A few dressed operators in place of all of T1 and T2: the valence electrons of GeCl at 3.20 Å

GeCl, with its nuclei 3.20 Å apart along z. We keep 11 electrons in 8 localized ROHF/def2-SVP orbitals of the doublet, and freeze the other 38. Filled in the mean field: 1 = s(Cl), 2 = σ(Ge–Cl), 3 = s(Ge), 4 = px(Cl), 5 = py(Cl). Half filled: 6 = px(Ge). Empty: 7 = py(Ge), 8 = σ*(Ge–Cl).

H = Σ h_pq E_pq + ½ Σ (pq|rs)(E_pq E_rs − δ_qr E_ps), where E_pq = a_p†a_q + b_p†b_q, and a and b annihilate up and down electrons. Our bounds are for this finite model, defined by these rounded integrals, with h_pq = h_qp, (pq|rs) = (qp|rs) = (rs|pq) and all others zero. Repulsion integrals under 4 were replaced by their mean field. All energies are in millihartree.
h11 = −4596, h22 = −3831, h33 = −2703, h44 = −3962, h55 = −3952, h66 = −2333, h77 = −2349, h88 = −2753, h12 = −219, h13 = −3, h18 = 52, h23 = −98, h28 = 556, h38 = −253, h46 = 114, h57 = 159
(11|11) = 585, (11|22) = 440, (11|33) = 149, (11|44) = 518, (11|55) = 516, (11|66) = 150, (11|77) = 153, (11|88) = 237, (22|22) = 447, (22|33) = 205, (22|44) = 414, (22|55) = 413, (22|66) = 197, (22|77) = 200, (22|88) = 278, (33|33) = 421, (33|44) = 156, (33|55) = 157, (33|66) = 369, (33|77) = 367, (33|88) = 336, (44|44) = 520, (44|55) = 461, (44|66) = 157, (44|77) = 159, (44|88) = 232, (55|55) = 516, (55|66) = 156, (55|77) = 161, (55|88) = 233, (66|66) = 360, (66|77) = 318, (66|88) = 296, (77|77) = 359, (77|88) = 297, (88|88) = 326
(12|12) = 74, (14|14) = 110, (15|15) = 109, (18|18) = 23, (23|23) = 11, (24|24) = 27, (25|25) = 27, (28|28) = 73, (36|36) = 80, (37|37) = 79, (38|38) = 65, (45|45) = 29, (48|48) = 6, (57|57) = 5, (58|58) = 6, (67|67) = 21, (68|68) = 18, (78|78) = 18
(11|12) = −24, (11|18) = 21, (11|23) = 5, (11|28) = −131, (11|38) = 30, (11|46) = −28, (11|57) = −38, (22|12) = 44, (22|18) = −17, (22|23) = 14, (22|28) = −89, (22|38) = 41, (22|46) = −14, (22|57) = −20, (33|12) = 15, (33|18) = −17, (33|28) = 70, (33|38) = −9, (33|46) = 13, (33|57) = 17, (44|12) = 13, (44|23) = 7, (44|28) = −109, (44|38) = 31, (44|46) = −27, (44|57) = −31, (55|12) = 14, (55|23) = 7, (55|28) = −108, (55|38) = 31, (55|46) = −23, (55|57) = −36, (66|12) = 14, (66|18) = −14, (66|28) = 55, (66|46) = 13, (66|57) = 14, (77|12) = 15, (77|18) = −15, (77|28) = 54, (77|38) = 6, (77|46) = 10, (77|57) = 17, (88|12) = 20, (88|18) = −16, (88|23) = 7, (88|28) = 27, (88|38) = 15, (88|46) = 4, (88|57) = 5
(12|18) = −40, (12|23) = 4, (12|38) = 6, (14|16) = −9, (14|24) = 16, (14|36) = 4, (14|48) = −5, (15|17) = −12, (15|25) = 16, (15|37) = 5, (15|58) = −5, (18|28) = −4, (23|38) = 25, (24|36) = 4, (24|48) = −12, (24|68) = 4, (25|37) = 4, (25|58) = −12, (25|78) = 4, (26|68) = 7, (27|78) = 7, (28|46) = 12, (28|57) = 16, (34|36) = 4, (35|37) = 6, (36|68) = 4, (37|78) = 6

Can we bound the energy E of the lowest doublet to within 2 with a few well-chosen sums of cubic operators? The variational 2-RDM (two-electron reduced density matrix) lower bound, or bootstrap, is a semidefinite program. Its unknowns are the one- and two-body moments (expectation values), and it minimizes ⟨H⟩ under conditions that the true state meets. The moments that it finds, the minimizer, need not be those of any state. They can be taken real, and averaged over spin rotations and the changes of orbitals' signs that leave H unchanged. For an open shell, averaging over rotations makes the program smaller but the bound weaker. We start with the sum rules ⟨N⟩ = 11, ⟨E_pq N⟩ = 11⟨E_pq⟩ and ⟨S²⟩ = ¾, and with ⟨O†O⟩ ≥ 0 for every O that removes two electrons (the P condition), adds two (Q) or moves one (G). The three-index conditions T1 and T2 are large, so we impose them only on a few chosen operators, such as eigenvectors of their matrices at the current minimizer. Each can give a separate inequality, or a row of a small matrix, which covers their combinations too. At each step we try further conditions, shortlist them by their results, and from that list keep the cheapest that meets the target, or else the cheapest that gains at least nine tenths as much as the best.

For orbital 1, say, α1 = a1†a1, β1 = b1†b1, α1′ = 1 − α1, n1 = E11, m1 = 2 − n1, q1 = n1 − 1, S1 is its spin, and z1, s1 and d1 project on zero, single and double occupation. A configuration lists the number of electrons in each orbital. The upper bound comes from a truncated configuration-interaction (CI) trial state, here multireference CISD (up to two electrons moved from 22222100 or 20222102), at −23043.53. Its main configurations, with their weights rounded down, are 22222100 91.1%, 20222102 2.6%, 21222101 1.8%, 22022120 1.2%, 22221110 0.99%, 21221111 0.91%. We build several such states with the help of full CI, which is affordable here, and pick one with a small error. Full CI also guides the search, by showing how much is left to gain. Numbers are computed in floating point unless they are called proved. Proved bounds are rounded outwards. Unproved energies and gains can be off by 1 in their last digit, as we round them so that they add up. Working uses the printed numbers, an expectation value given without working uses the unrounded moments, and a 0 may be a small number rounded.

Step 1. P, Q and G give −23054.75, which leaves a gap of 11.22. We show a few of the moments, rounded, in units of 10⁻⁴. We mostly pick ones that differ a lot from the trial state's, or that a test below depends on.
moment | meaning | trial state | minimizer
n7 | electrons in py(Ge) | 476 | 3870
q6 | excess electrons in px(Ge) | 19 | −2711
s6 | px(Ge) singly occupied | 9981 | 7206
z3 | s(Ge) empty | 179 | 413
S3·S6 | spin correlation of s(Ge) and px(Ge) | 2 | 176
E82 | an electron from σ(Ge–Cl) to σ*(Ge–Cl) | 918 | 990
E63² | a pair from s(Ge) to px(Ge) | 0 | −1029
Against the trial state, the minimizer changes the terms of H that move no electrons by +21.8. Among the others, it saves most on moving an electron from σ(Ge–Cl) to σ*(Ge–Cl) (−11.0), then a pair from s(Ge) to px(Ge) (−8.2), then a pair from s(Ge) to σ*(Ge–Cl) (−5.9).

Erdahl's T1 condition is ⟨O†O + OO†⟩ ≥ 0 for any sum O of products of three annihilators. The three-body terms cancel. T2 is like T1, but for products of a creator followed by two annihilators.
We count one eigenvector for each spin multiplet, and mark the quartets with a star. T1's lowest eigenvalues are −265, −241, −221, −170, −160, −139, −137, −107*, −100. T2's lowest eigenvalues are −332*, −323, −308, −306, −279, −276, −272, −249, −241*. The lowest eigenvector of T2 begins 0.93 a2†b6b2 − 0.19 a8†b8b6 − 0.15 a1†b6b2 − 0.15 a2†b6b1 − 0.14 a7†b7b6. These terms carry 97% of its weight, and on their own give ⟨O†O + OO†⟩ = −299.

To find the numbered tests, we scan thousands of simple three-index inequalities at the minimizer, and pick a few that it breaks, favouring short ones with a large estimated gain.

T2′ extends T2 by letting each of its two squares add its own single annihilators, on any of the same orbitals, to O.
(1) This tests the spins and occupations of s(Ge) and px(Ge) with the T2′ operators u = a3E36 and v = m3a6, writing (u,v) for ⟨u†v + vu†⟩.
(u,u) = ⟨m3 − z3 − 2 S3·S6⟩ = 865 − 413 − 2(176) = 100
(v,v) = ⟨m3 + 2 z3⟩ = 865 + 2(413) = 1691
(u,v) = ⟨½ m3 + z3⟩ = ½(865) + 413 = 845.5
For O = 2u − v, (O,O) = 4(100) + 1691 − 4(845.5) = −1291, which is impossible. The trial state gives 37.

Three sets in braces give the orbitals for each of O's three factors. Eigenvectors halfway to the trial state are taken at the mean of its moments and the minimizer's.
A condition's cost is its number of Lagrange multipliers: one for an equation or inequality, and r(r + 1)/2 for each spin block with r rows, which makes 6304 for P, Q and G. Its gain is the rise in the bound when we add it and solve again.
To search for good orbitals for a type of condition, we estimate the gains of many choices, solve with up to three of the most promising, and list the best. Other candidates may just take the orbitals of a numbered test. In all we solve with 12 conditions, and list 11.
condition | cost | gain
lowest T1 eigenvector | 1 | 0.58
(1) alone | 1 | 1.37
7 lowest T1 eigenvectors as separate inequalities | 7 | 2.55
7 lowest T2 eigenvectors as separate inequalities | 7 | 2.08
14 lowest T1 eigenvectors as separate inequalities | 14 | 2.57
14 lowest T2 eigenvectors as separate inequalities | 14 | 2.97
7 lowest T2 eigenvectors as one matrix | 22 | 2.40
7 lowest T2 eigenvectors halfway to the trial state as one matrix | 22 | 3.57
7 lowest T1 eigenvectors as one matrix | 28 | 2.69
T1 on {3}{2,6,7}{6,7,8} | 126 | 1.61
T2′ on the commutators [H, a_p] | 300 | 0.00
We keep the 7 lowest T2 eigenvectors halfway to the trial state as one matrix, and the gap falls to 7.65.

Step 2.
moment | meaning | trial state | minimizer
q6 | excess electrons in px(Ge) | 19 | −6156
s6 | px(Ge) singly occupied | 9981 | 3593
z3 | s(Ge) empty | 179 | 316
S3·S7 | spin correlation of s(Ge) and py(Ge) | 0 | 137
E63² | a pair from s(Ge) to px(Ge) | 0 | −2026

T1's lowest eigenvalues are −204, −186, −154, −99, −79, −77, −63, −60, −58. T2's lowest eigenvalues are −190, −163, −155, −141, −139, −120*, −119*, −118, −110. The lowest eigenvector of T1 begins 0.91 b6a6b3 − 0.27 b8a8b3 − 0.20 b7a7b3 − 0.16 b6a6b2 − 0.13 b8a6b4. These terms carry 98% of its weight, and on their own give ⟨O†O + OO†⟩ = −161.

(2) This tests a diagonal element of T2 on s(Ge) and py(Ge), with u = b3†a3b7.
(u,u) = ⟨α3β3′β7 + α3′β3β7′⟩ = ⟨½ m3 − z3 − ⅔ S3·S7⟩ = ½(667) − 316 − ⅔(137) ≈ −74, which is impossible. The trial state gives 8.9.

We solve with 11 conditions, and list 10.
condition | cost | gain
lowest T1 eigenvector | 1 | 0.46
lowest T2 eigenvector | 1 | 1.06
T2 on {3}†{3}{7} | 4 | 0.88
7 lowest T1 eigenvectors as separate inequalities | 7 | 1.23
7 lowest T2 eigenvectors as separate inequalities | 7 | 1.73
7 lowest T2 eigenvectors as one matrix | 18 | 1.75
7 lowest T1 eigenvectors as one matrix | 28 | 1.32
7 lowest T1 eigenvectors halfway to the trial state as one matrix | 28 | 1.37
7 lowest T2 eigenvectors in one matrix with those kept | 72 | 1.97
T1 on {3}{6,7}{4,5,6} | 81 | 0.96
We keep the 7 lowest T2 eigenvectors in one matrix with those kept, and the gap falls to 5.68.

Step 3.
moment | meaning | trial state | minimizer
q6 | excess electrons in px(Ge) | 19 | −3328
s6 | px(Ge) singly occupied | 9981 | 6596
q6n7 | excess electrons in px(Ge) times electrons in py(Ge) | 0 | −3052
S6·S7 | spin correlation of px(Ge) and py(Ge) | 28 | 255
E82 | an electron from σ(Ge–Cl) to σ*(Ge–Cl) | 918 | 841

T1's lowest eigenvalues are −163, −132, −131, −117, −113, −77, −70, −70, −65. T2's lowest eigenvalues are −120, −96, −89, −89, −88, −87*, −81, −67*, −64. The lowest eigenvector of T1 begins 0.70 b7a6b3 − 0.63 a7b6b3 − 0.16 b8a6b5 − 0.16 b7a6b2 + 0.14 a8b6b5. These terms carry 96% of its weight, and on their own give ⟨O†O + OO†⟩ = −105.

(3) This tests the spins and occupations of s(Ge), px(Ge) and py(Ge) with the T1 operators u = a3a6b7 and v = a3b6a7.
(u,u) = ⟨α3α6β7 + α3′α6′β7′⟩ = ⟨¼ m3 + ¼ n7 − ¼ m3q6 − ¼ m3n7 + ¼ q6n7 + ⅓ S3·S6 − ⅓ S3·S7 − ⅓ S6·S7⟩ = ¼(533) + ¼(4129) − ¼(254) − ¼(774) + ¼(−3052) + ⅓(14) − ⅓(6) − ⅓(255) ≈ 63
(v,v) = ⟨α3β6α7 + α3′β6′α7′⟩ = ⟨¼ m3 + ¼ n7 − ¼ m3q6 − ¼ m3n7 + ¼ q6n7 − ⅓ S3·S6 + ⅓ S3·S7 − ⅓ S6·S7⟩ = ¼(533) + ¼(4129) − ¼(254) − ¼(774) + ¼(−3052) − ⅓(14) + ⅓(6) − ⅓(255) ≈ 58
(u,v) = ⟨−a6†b7†b6a7⟩ = ⟨⅔ S6·S7⟩ = ⅔(255) = 170
For O = u − v, (O,O) = 63 + 58 − 2(170) = −219, which is impossible. The trial state gives 104. Mixing in 219/323 ≈ 68% of the trial state would repair it, so alone it can close at most that much of the gap.

We solve with 11 conditions, and list 10.
condition | cost | gain
lowest T1 eigenvector | 1 | 0.46
(3) alone | 1 | 0.19
7 lowest T1 eigenvectors as separate inequalities | 7 | 0.93
7 lowest T2 eigenvectors as separate inequalities | 7 | 0.72
14 lowest T2 eigenvectors as separate inequalities | 14 | 0.79
7 lowest T2 eigenvectors as one matrix | 22 | 0.85
7 lowest T1 eigenvectors as one matrix | 28 | 1.01
7 lowest T1 eigenvectors halfway to the trial state as one matrix | 28 | 1.00
7 lowest T2 eigenvectors in one matrix with those kept | 163 | 1.05
T1 on {2,3}{4,6}{5,7} | 172 | 0.41
We keep the 7 lowest T1 eigenvectors as one matrix, and the gap falls to 4.67.

Step 4.
moment | meaning | trial state | minimizer
q6 | excess electrons in px(Ge) | 19 | −2437
s6 | px(Ge) singly occupied | 9981 | 7494
m3n7 | holes in s(Ge) times electrons in py(Ge) | 532 | 689
E82 | an electron from σ(Ge–Cl) to σ*(Ge–Cl) | 918 | 885
E63² | a pair from s(Ge) to px(Ge) | 0 | −700
Against the trial state, the minimizer changes the terms of H that move no electrons by +14.4. Among the others, it saves most on moving an electron from σ(Ge–Cl) to σ*(Ge–Cl) (−9.5), then a pair from s(Ge) to px(Ge) (−5.6).

T1's lowest eigenvalues are −87, −75, −74, −53, −43, −37, −23, −20, −19. T2's lowest eigenvalues are −100, −79*, −76, −73, −67, −61, −58*, −51, −44. The lowest eigenvector of T2 begins 0.41 a8†b7a7 − 0.32 a3†a8b3 − 0.30 b3†b8b3 + 0.26 a2†b7a5 + 0.26 b7†b7b3. These terms carry 50% of its weight, and on their own give ⟨O†O + OO†⟩ = 995, so the small terms are what makes it negative.

(4) This tests the amplitude for moving a pair from px(Ge) to py(Ge) with the T1 operators u = a3a6b6, v = a3a7b7 and w = a2a3b8.
(u,u) = ⟨α3α6β6 + α3′α6′β6′⟩ = ⟨½ + ½ q6 − ½ s6 − ½ m3q6⟩ = 5000 + ½(−2437) − ½(7494) − ½(65) = 2
(v,v) = ⟨α3α7β7 + α3′α7′β7′⟩ = ⟨½ m3 + d7 − ½ m3n7⟩ = ½(501) + 107 − ½(689) = 13
(w,w) = ⟨α2α3β8 + α2′α3′β8′⟩ = ⟨½ n8 + ¼ m2m3 − ¼ m2n8 − ¼ m3n8 + ⅓ S2·S3 − ⅓ S2·S8 − ⅓ S3·S8⟩ = ½(1346) + ¼(215) − ¼(1744) − ¼(591) + ⅓(−31) − ⅓(−199) − ⅓(4) ≈ 198
(u,v) = ⟨a7†b7†b6a6⟩ = ⟨½ E76²⟩ = ½(57) = 28.5
(u,w) = ⟨−a2†b8†b6a6⟩ = ⟨−½ E26E86⟩ = −½(−89) = 44.5
(v,w) = ⟨−a7†b7†b8a2⟩ = ⟨−½ E72E78⟩ = −½(44) = −22
For O = 5u − 4v − w, (O,O) = 25(2) + 16(13) + 198 − 40(28.5) − 10(44.5) + 8(−22) = −1305, which is impossible. The trial state gives 1469.

condition | cost | gain
(4) with any coefficients | 6 | 0.05
7 lowest T1 eigenvectors as separate inequalities | 7 | 0.06
7 lowest T2 eigenvectors as separate inequalities | 7 | 0.42
7 lowest T2 eigenvectors as one matrix | 18 | 0.48
6 lowest T1 eigenvectors halfway to the trial state as one matrix | 21 | 0.07
7 lowest T1 eigenvectors as one matrix | 28 | 0.07
T2 on {3}†{2,8}{3,8} | 34 | 0.05
14 lowest T2 eigenvectors as one matrix | 72 | 0.62
7 lowest T1 eigenvectors in one matrix with those kept | 105 | 0.12
7 lowest T2 eigenvectors in one matrix with those kept | 151 | 0.63
We keep the 14 lowest T2 eigenvectors as one matrix, and the gap falls to 4.05.

Step 5.
moment | meaning | trial state | minimizer
q6 | excess electrons in px(Ge) | 19 | −2473
s6 | px(Ge) singly occupied | 9981 | 7478
z3 | s(Ge) empty | 179 | 217
E82 | an electron from σ(Ge–Cl) to σ*(Ge–Cl) | 918 | 941
E82m3 | an electron from σ(Ge–Cl) to σ*(Ge–Cl), times holes in s(Ge) | −3 | 92

T1's lowest eigenvalues are −66, −60, −56, −43, −42, −31, −30, −25, −24. T2's lowest eigenvalues are −69, −57, −56*, −52, −50, −43, −39*, −38, −37. The lowest eigenvector of T2 begins 0.63 a8†b8a6 − 0.35 a2†a6b2 − 0.34 a8†a8b6 + 0.28 b8†b8b6 + 0.25 a2†b8a4. These terms carry 78% of its weight, and on their own give ⟨O†O + OO†⟩ = 94.

(5) This tests the amplitude for moving an electron from s(Ge) to σ*(Ge–Cl) with the T2 operators u = b3†a3a8, v = b3†a2a3 and w = b8†a3a8.
(u,u) = ⟨α3β3′α8 + α3′β3α8′⟩ = ⟨½ m3 − z3 + ⅔ S3·S8⟩ = ½(467) − 217 + ⅔(−7) ≈ 11.8
(v,v) = ⟨α2α3β3′ + α2′α3′β3⟩ = ⟨½ m3 − z3 + ⅔ S2·S3⟩ = ½(467) − 217 + ⅔(−23) ≈ 1.2
(w,w) = ⟨α3α8β8′ + α3′α8′β8⟩ = ⟨½ n8 − d8 + ⅔ S3·S8⟩ = ½(1389) − 400 + ⅔(−7) ≈ 290
(u,v) = ⟨a8†a2α3′ − a8†a2β3′⟩ = ⟨−⅙ E82m3 + ⅓ E83E32⟩ = −⅙(92) + ⅓(35) ≈ −3.7
(u,w) = ⟨b8†b3α3′ − b8†b3α8⟩ = ⟨−½ E83n8 + ½ E83m3⟩ = −½(149) + ½(0) = −74.5
(v,w) = ⟨a8†b3†b8a2⟩ = ⟨⅙ E32n8 + ⅓ E82E38⟩ = ⅙(329) + ⅓(−256) = −30.5
For O = 4u + 3v + w, (O,O) = 16(11.8) + 9(1.2) + 290 + 24(−3.7) + 8(−74.5) + 6(−30.5) ≈ −378, which is impossible. The trial state gives 42.

We solve with 11 conditions, and list 10.
condition | cost | gain
lowest T2 eigenvector | 1 | 0.03
(5) with any coefficients | 6 | 0.04
7 lowest T1 eigenvectors as separate inequalities | 7 | 0.05
7 lowest T2 eigenvectors as separate inequalities | 7 | 0.23
7 lowest T2 eigenvectors as one matrix | 18 | 0.23
7 lowest T1 eigenvectors as one matrix | 28 | 0.06
7 lowest T1 eigenvectors halfway to the trial state as one matrix | 28 | 0.07
T2 on {3}†{6,7}{2,3,8} | 99 | 0.03
7 lowest T1 eigenvectors in one matrix with those kept | 105 | 0.09
7 lowest T2 eigenvectors in one matrix with those kept | 414 | 0.65
We keep the 7 lowest T2 eigenvectors in one matrix with those kept, and the gap falls to 3.40.

Step 6.
moment | meaning | trial state | minimizer
q6 | excess electrons in px(Ge) | 19 | −2352
s6 | px(Ge) singly occupied | 9981 | 7584
q6n7 | excess electrons in px(Ge) times electrons in py(Ge) | 0 | −2323
S6·S7 | spin correlation of px(Ge) and py(Ge) | 28 | 163
E82 | an electron from σ(Ge–Cl) to σ*(Ge–Cl) | 918 | 972

T1's lowest eigenvalues are −37, −31, −28, −24, −23, −15, −13, −12, −8.2. T2's lowest eigenvalues are −39, −30, −27, −26, −22*, −21*, −21, −20, −19. The lowest eigenvector of T2 begins 0.64 a3†a8b3 − 0.34 a3†b8a3 + 0.30 b3†b8b3 − 0.26 a3†b3a2 − 0.18 a3†b8a2. These terms carry 72% of its weight, and on their own give ⟨O†O + OO†⟩ = 30.

(6) This tests the spins and occupations of s(Ge), px(Ge) and py(Ge) with the T1 operators u = a3a6b7, v = a3b6a7 and w = a3b4a7.
(u,u) = ⟨α3α6β7 + α3′α6′β7′⟩ = ⟨¼ m3 + ¼ n7 − ¼ m3q6 − ¼ m3n7 + ¼ q6n7 + ⅓ S3·S6 − ⅓ S3·S7 − ⅓ S6·S7⟩ = 84
(v,v) = ⟨α3β6α7 + α3′β6′α7′⟩ = ⟨¼ m3 + ¼ n7 − ¼ m3q6 − ¼ m3n7 + ¼ q6n7 − ⅓ S3·S6 + ⅓ S3·S7 − ⅓ S6·S7⟩ = 83
(w,w) = ⟨α3β4α7 + α3′β4′α7′⟩ = ⟨½ n7 + ¼ m3m4 − ¼ m3n7 − ¼ m4n7 − ⅓ S3·S4 + ⅓ S3·S7 − ⅓ S4·S7⟩ = 1379
(u,v) = ⟨−a6†b7†b6a7⟩ = ⟨⅔ S6·S7⟩ = 109
(u,w) = ⟨−a6†b7†b4a7⟩ = ⟨−⅙ E64n7 − ⅓ E74E67⟩ = −15
(v,w) = ⟨−b6†b4α3′ + b6†b4α7⟩ = ⟨−⅓ E64m3 + ⅓ E64n7 + ⅙ E63E34 + ⅙ E74E67⟩ = 88
For O = 10u − 10v + w, (O,O) = 100(84) + 100(83) + 1379 − 200(109) + 20(−15) − 20(88) = −5781, which is impossible. The trial state gives 10479. So alone it can close at most 5781/16260 ≈ 36% of the gap.

condition | cost | gain
lowest T1 eigenvector | 1 | 0.01
(6) alone | 1 | 0.00
7 lowest T1 eigenvectors as separate inequalities | 7 | 0.05
7 lowest T2 eigenvectors as separate inequalities | 7 | 0.21
7 lowest T2 eigenvectors as one matrix | 18 | 0.26
7 lowest T2 eigenvectors halfway to the trial state as one matrix | 18 | 0.25
7 lowest T1 eigenvectors as one matrix | 28 | 0.07
7 lowest T1 eigenvectors in one matrix with those kept | 105 | 0.09
T2 on {3,8}†{2,3}{2,8} | 126 | 0.06
7 lowest T2 eigenvectors in one matrix with those kept | 583 | 0.49
We keep the 7 lowest T2 eigenvectors in one matrix with those kept, and the gap falls to 2.91.

We stop here, at our limit of six steps.

These six additions cost 1191, and fall short of the target. Leaving out each addition in turn would lose 0.00, 0.00, 0.58, 0.00, 0.00 and 0.49. For comparison, P, Q and G would leave 7.38 with all of T1 at a cost of 15792, or 1.51 with all of T2′ at a cost of 164856.

For the member of the multiplet with Sz = S, which S₊ annihilates, instead of the average over rotations, P, Q and G alone would cost 18200 and leave an energy gap of 5.12.

For the conditions that we kept, the Lagrange multipliers write H as a constant plus terms with nonnegative expectation values (a sum-of-squares certificate, too long to print). Rounding them and the trial state, checking in exact arithmetic and rounding the result outwards proves −23046.44 ≤ E ≤ −23043.52.
Evaluating the certificate in the trial state shows where the remaining gap is, rounded so as to add up: 0.07 in P, 0.97 in Q, 0.42 in G, 0.34 in step 3's addition, 0.17 in step 5's addition and 0.94 in step 6's addition. The other conditions have under 0.01 each. Full CI gives −23044.37, so 0.84 of the gap is the trial state's own error.